Moment hierarchy for the spin-1/2 anisotropic XY model on the bond-decorated hyperoctagon lattice, η = 0.25

Spins 1/2 with Pauli matrices X, Y, Z sit on the infinite hyperoctagon lattice with an extra site on every bond. Its 3D cell has ten sites (A1 to A4, B1 to B6), and B5(0,1,0) is B5 shifted by (0,1,0) cells. Each cell's twelve bonds are equivalent, with J = 1: A1–B1, A1–B5(0,1,0), A1–B6, A2–B1, A2–B2, A2–B3, A3–B2, A3–B4, A3–B5, A4–B3, A4–B4(−1,0,0), A4–B6(0,0,1).
H = Σ J (XᵢXⱼ + η YᵢYⱼ) counts each bond once, with η = 0.25. Bound the ground-state energy per site, e.

Bounds and proved ranges are rounded outwards (lower ends down, upper ends up), and a tiny safety margin can shift even round values. Gaps and percentages come from the printed numbers.

Let x be the mean of ⟨XX⟩ over the bonds and y that of ⟨YY⟩ over the bonds. Then e = 1.2 x + 0.3 y. Squares give a first bound. Products are symmetrized, so that anticommuting strings cancel, and a string outside H is bounded by ±1.
Call A1 site 0 and B1, B6, B5(0,1,0) sites 1 to 3, with T₁ = X₀X₁+X₀X₂+X₀X₃ and T₂ = Y₀Y₁+Y₀Y₂+Y₀Y₃. For V = 3.3 + T₁ + 0.3 T₂,
  0 ≤ V² = 10.89 + 6.6 T₁ + 1.98 T₂ + T₁² + 0.6 T₁T₂ + 0.09 T₂².
On average T₁ = 3x, T₂ = 3y, T₁² ≤ 9, T₁T₂ ≤ 3 and T₂² ≤ 9, so 19.8 x + 5.94 y ≥ −22.5.
Multiplying by 5/99 gives e ≥ −1.13637 + R, with the remainder R = 0.2 x. Since x ≥ −1, R ≥ −0.2. So e ≥ −1.3364.

Any state bounds e from above. These repeat a unit along the given cell vectors, perhaps with commuting or disjoint gates on top, so that interval arithmetic can evaluate them on the infinite lattice.
optimized unit | repeated by | e ≤
ten unentangled spins | (1,0,0) (0,1,0) (0,0,1) | −1.2 + 10⁻⁶
ten spins with 12 commuting gates exp(−iθSᶻSᶻ), one a bond, in local axes | (1,0,0) (0,1,0) (0,0,1) | −1.2124
one 10-site cluster | (1,0,0) (0,1,0) (0,0,1) | −1.2093
one 13-site and one 7-site cluster joined by two 4-site and three 3-site gates | (1,1,0) (1,0,1) (0,1,1) | −1.2125

The matrix ⟨P†Q⟩ over any list of operators is positive semidefinite in every state. A ground state averaged over symmetries keeps its energy, so entries can be equated under translations and 24 point operations, and many vanish or coincide by spin symmetries and time reversal. Optimizing over the remaining entries, or moments, is a semidefinite program, whose dual certificate is verified in interval arithmetic. Lists are centred on A1 and B1, with 1 included, and reach is the sum of an operator's sites' distances from the centre, in bonds. For example, with A1, B1, B6, B5(0,1,0) as sites 0 to 3, the matrix's real part includes
P \ Q | X₀ | X₁ | X₂ | iZ₀Y₂ | iZ₀Y₃
X₀ | 1 | x | x | y | y
X₁ | x | 1 | ⟨X₁X₂⟩ | 0 | 0
X₂ | x | ⟨X₁X₂⟩ | 1 | −⟨Z₀Z₂⟩ | 0
iZ₀Y₂ | y | 0 | −⟨Z₀Z₂⟩ | 1 | ⟨Y₂Y₃⟩
iZ₀Y₃ | y | 0 | 0 | ⟨Y₂Y₃⟩ | 1

rung | operators added (how many at each centre) | moments | e ≥ | relative gap to −1.2125 | uncertified x, y | seconds
1 | X, Y, Z to reach 1 (12+9); H's own bond strings to reach 1 (6+4) | 9 | −1.2370 | 2.0% | −0.97, −0.24 | <0.1
2 | X, Y, Z to reach 5 (93+81); H's own bond strings to reach 9 (60+52) | 324 | −1.2370 | 2.0% | −0.97, −0.24 | 0.2
3 | other Pauli strings on bonds to reach 5 (84+70) | 516 | −1.2150 | 0.21% | −0.99, −0.10 | 0.4
4 | products of spins two steps apart to reach 2 (54+45) | 825 | −1.2136 | 0.091% | −0.99, −0.09 | 0.8
5 | three-spin products to reach 3 (162+135) | 1287 | −1.2126 | 0.0082% | −0.99, −0.08 | 3
6 | other Pauli strings on bonds to reach 7 (126+126); products of spins two steps apart to reach 6 (189+171); three-spin products to reach 6 (324+297) | 4347 | −1.2126 | 0.0082% | −0.99, −0.08 | 28
Three-spin products live on connected triples.

Starting from rung 5's −1.2126, each group of operators is either dropped or extended by one shell, and the extensions' gains were used to choose rung 6:
operators | e ≥ if dropped | next reach (how many) | moments | e ≥ if extended
X, Y, Z | −1.2127 | 6 (129+129) | 1665 | −1.2126
H's own bond strings | −1.2127 | 11 (84+84) | 1529 | −1.2126
other Pauli strings on bonds | −1.2127 | 7 (126+126) | 1575 | −1.2126
products of spins two steps apart | −1.2126 | 4 (108+99) | 1653 | −1.2126
three-spin products | −1.2136 | 5 (162+189) | 1578 | −1.2126

Rung 5 raises the −1.3364 worked out above to −1.2126, with a separate certificate that isn't printed. So −1.2126 ≤ e ≤ −1.2125. Diagonalizing 10 sites with periods (1,0,0) (0,1,0) (0,0,1) gives an uncertified −1.2126. Minimizing and maximizing a mean under rung 5 and e ≤ −1.2125 bounds it too.
symmetry-averaged mean | rung 6, uncertified | best trial state | proved range
x | −0.989 | −0.990 | −0.992 to −0.987
y | −0.084 | −0.084 | −0.093 to −0.077
XX on A1–A2 (2 steps) | 0.979 | not run | 0.975 to 0.983
XX on A1–B2 (3 steps) | −0.982 | not run | −0.986 to −0.978
XX on A1–A3 (4 steps) | 0.979 | not run | 0.974 to 0.983

At other values of η, rung 5 and a state with commuting gates, its repeating unit and angles chosen afresh for each row, give these bounds, beside the rung's uncertified means:
η | e ≥ | e ≤ | relative gap | x | y | XX on A1–A2
−0.35 | −1.2249 | −1.2242 | 0.057% | −0.98 | 0.12 | 0.96
−0.15 | −1.2046 | −1.2044 | 0.017% | −1.00 | 0.05 | 0.99
0.05 | −1.2006 | −1.2004 | 0.017% | −1.00 | −0.02 | 1.00
0.45 | −1.2417 | −1.2398 | 0.15% | −0.96 | −0.16 | 0.93
0.65 | −1.2901 | −1.2816 | 0.66% | −0.91 | −0.25 | 0.84
1.05 | −1.4846 | −1.4374 | 3.3% | −0.49 | −0.71 | 0.28